Classical Heisenberg spins on the close-packed bilayer, with J₁, J₁′ and J₃′

The infinite close-packed bilayer consists of the integer points (x, y, z) with z = 0 or 1 and x − y ≡ z mod 3, with metric R² = x² + xy + y² + 2z². Each site has a classical unit vector S in three dimensions, and H = Σ J Sᵢ·Sⱼ, counting each pair once, with couplings labelled by symmetry class.

class | R² | example | pairs per site
1 | 3 | (0,0,0) to (1,1,0), Δz = 0 | 3
1′ | 3 | (0,0,0) to (1,0,1), Δz = ±1 | 3/2
3′ | 9 | (0,0,0) to (2,1,1), Δz = ±1 | 3

Bound the ground-state energy per site, E₀, for (J₁, J₁′, J₃′) = (2, 1, −1), (8, 5, 4), (−5, 1, −1) and (3, 1, 2).

Decimal bounds are rounded outwards (lower ones down, upper ones up). The field that saturates the spins is rounded up, and gaps come from the printed bounds.

The Luttinger–Tisza method relaxes |S| = 1 on every site to ⟨|S|²⟩ = 1 on average. The energy is then a quadratic form in Fourier modes, so E₀ ≥ min λ(k), where λ is the lowest eigenvalue of Λ = ½ Σ J e^(ik·r), summed over the separations r from one sublattice to another. Here k·r = ux + vy, and the sublattices are those of (0,0,0) and (1,0,1). The nonzero upper entries are
Λ₁₁ = Λ₂₂ = J₁(cos(2u−v) + cos(u+v) + cos(u−2v))
Λ₁₂ = (1/2)J₁′(e^(iu) + e^(−iv) + e^(i(−u+v))) + (1/2)J₃′(e^(i(3u−v)) + e^(i(2u+v)) + e^(i(u−3v)) + e^(i(−u−2v)) + e^(i(−2u+3v)) + e^(i(−3u+2v)))

Symmetric points of the zone, with some exact eigenvalues, are:
k₁ = (0°, 0°): (6J₁ − 3J₁′ − 6J₃′)/2, (6J₁ + 3J₁′ + 6J₃′)/2
k₂ = (120°, 0°): −3J₁/2 (×2)
k₃ = (120°, 60°): (−2J₁ − J₁′ − 2J₃′)/2, (J₁′ + 2J₃′ − 2J₁)/2

For (2, 1, −1), in terms of each class's mean C = ⟨Sᵢ·Sⱼ⟩, the energy per site is E = 6C₁ + (3/2)C₁′ − 3C₃′ ≥ −21/2. A squared sum of the spins a, b, c, … of a cluster is never negative, and averaging it over the cluster's symmetry images constrains these means. Brackets give the classes of its pairs. Elaborate squares can do better than simple ones, but are listed only where they match the best bound from λ.
On the tetrahedron a (0,0,0), b (1,1,0), c (−1,2,0), d (0,−1,1) [ab, ac, bc in class 1; ad in 1′; bd, cd in 3′], ⟨|a + b + c − d|²⟩ = 4 + 6C₁ − 2C₁′ − 4C₃′, so L₁ = 2 + 3C₁ − C₁′ − 2C₃′ ≥ 0.
On the regular tetrahedron a (2,−1,0), b (0,0,0), c (1,1,0), d (1,0,1) [ab, ac, bc in 1; ad, bd, cd in 1′], ⟨|a + b + c + d|²⟩ = 4 + 6C₁ + 6C₁′, so L₂ = 2 + 3C₁ + 3C₁′ ≥ 0.
On (0,0,0), (−1,2,0), (2,1,1) [ab in 1; ac, bc in 3′], L₃ = ⟨|a + b − c|²⟩ = 3 + 2C₁ − 4C₃′ ≥ 0. So E + 53/12 = L₁ + (5/6)L₂ + (1/4)L₃ ≥ 0.
In floating point, λ = 9/2, −3, −5/2 at the symmetric points. The least found is −3.5443, at k = (95.3°, 0°). A grid of N steps along each reciprocal period misses at most B(2π/N)²/8, where B sums bounds on Λ's second derivatives in those phases. With B = 18, the grids N = 8, 64, 8192 (refined only where needed, in interval arithmetic) have the least λ = −7/2, −3.5441, −3.5443, and so prove E₀ ≥ −4.9, −3.566, −3.5444, in 0.2 s.
Coplanar spins at azimuth k·r + φ on the site at r (one φ for each sublattice), with k = (95.3°, 0°), φ = (0°, 180°), all at polar angle 90° (as whenever none is given), have C = (−0.38923, −0.27175, 0.26712) and E ≤ −3.5443. So −3.5444 ≤ E₀ ≤ −3.5443. Relative to the size of the upper bound, the gaps were 196% (bonds), 25% (squares) and 0.0028% (Luttinger–Tisza, all from the grid and rounding). The lower bound used only ⟨|S|²⟩ = 1, so it holds for every mode. The uniform mode has eigenvalue 9/2, so at magnetization M, E ≥ −3.5444 + 8.0444M², and a field h ≥ 16.09, which adds −hM, saturates the spins.

For (8, 5, 4), E = 24C₁ + (15/2)C₁′ + 12C₃′ ≥ −87/2.
On the sites of L₁, ⟨|a + b + c + d|²⟩ = 4 + 6C₁ + 2C₁′ + 4C₃′, so L₄ = 2 + 3C₁ + C₁′ + 2C₃′ ≥ 0.
On the rectangle a (0,0,0), b (3,0,0), c (−1,2,0), d (2,2,0) [ac, bd in 1; ab, cd in a further class 3, with R² = 9; ad, bc in a further class 4, with R² = 12], ⟨|b + d − a − c|²⟩ = 4 + 4C₁ − 4C₃ − 4C₄, so 1 + C₁ − C₃ − C₄ ≥ 0. On a (1,−2,0), b (2,−1,0), c (0,0,0), d (3,0,0), e (1,1,0), f (−1,2,0) [ab, ac, bc, bd, be, ce, cf, de, ef in 1; ae, bf, cd in 3; ad, af, df in 4], ⟨|a + 3b + 3c + d + 3e + f|²⟩ = 30 + 90C₁ + 18C₃ + 6C₄, so 5 + 15C₁ + 3C₃ + C₄ ≥ 0. On a (2,−1,0), b (−2,1,0), c (0,3,0), d (1,0,1), e (−1,1,1), f (0,2,1) [de, df, ef in 1; ad, be, cf in 1′; ae, af, bd, bf, cd, ce in 3′; ab, ac, bc in 4], ⟨|a + b + c + 3d + 3e + 3f|²⟩ = 30 + 54C₁ + 18C₁′ + 36C₃′ + 6C₄, so 5 + 9C₁ + 3C₁′ + 6C₃′ + C₄ ≥ 0. Adding these three with weights 3, 1 and 2 cancels C₃ and C₄ and leaves 18 + 36C₁ + 6C₁′ + 12C₃′ ≥ 0, or L₅ = 3 + 6C₁ + C₁′ + 2C₃′ ≥ 0. So E + 29/2 = (1/2)L₂ + (9/2)L₄ + (3/2)L₅ ≥ 0.
Here λ = 9/2, −12, −29/2 at the symmetric points. The least found is −29/2, at k₃.
Collinear spins with k = (120°, 60°), φ = (0°, −120°) have C = (−1/3, −1/3, −1/3) and E = −29/2. So E₀ = −29/2. The gaps were 200% (bonds) and 0 (squares).

For (−5, 1, −1), E = −15C₁ + (3/2)C₁′ − 3C₃′ ≥ −39/2.
On (0,0,0), (1,1,0), (0,−1,1) [ab in 1; ac in 1′; bc in 3′], ⟨|a − 2b + c|²⟩ = 6 − 4C₁ + 2C₁′ − 4C₃′, so L₆ = 3 − 2C₁ + C₁′ − 2C₃′ ≥ 0. So E + 33/2 = (3/2)L₆ + 12(1 − C₁) ≥ 0.
Here λ = −33/2, 15/2, 9/2 at the symmetric points. The least found is −33/2, at k₁.
Collinear spins with k = (0°, 0°), φ = (0°, 0°) have C = (1, 1, 1) and E = −33/2. So E₀ = −33/2. The gaps were 18% (bonds) and 0 (squares).

For (3, 1, 2), E = 9C₁ + (3/2)C₁′ + 6C₃′ ≥ −33/2.
On the sites of L₃, L₇ = ⟨|a + b + c|²⟩ = 3 + 2C₁ + 4C₃′ ≥ 0. So E + 25/4 = (1/2)L₄ + L₅ + (3/4)L₇ ≥ 0.
Here λ = 3/2, −9/2, −11/2 at the symmetric points. The least found is −5.5042, at k = (56.8°, −56.8°). With B = 94/3, the grids N = 8, 64, 8192 have the least λ = −11/2, −5.5037, −5.50419768, and so prove E₀ ≥ −8.0, −5.542, −5.5042.
Coplanar spins with k = (56.8°, −56.8°), φ = (0°, 102.5°) have C = (−0.323997, −0.296532, −0.357235) and E ≤ −5.5041. So −5.5042 ≤ E₀ ≤ −5.5041. The gaps were 200% (bonds), 14% (squares) and 0.0018% (Luttinger–Tisza, all from the grid and rounding).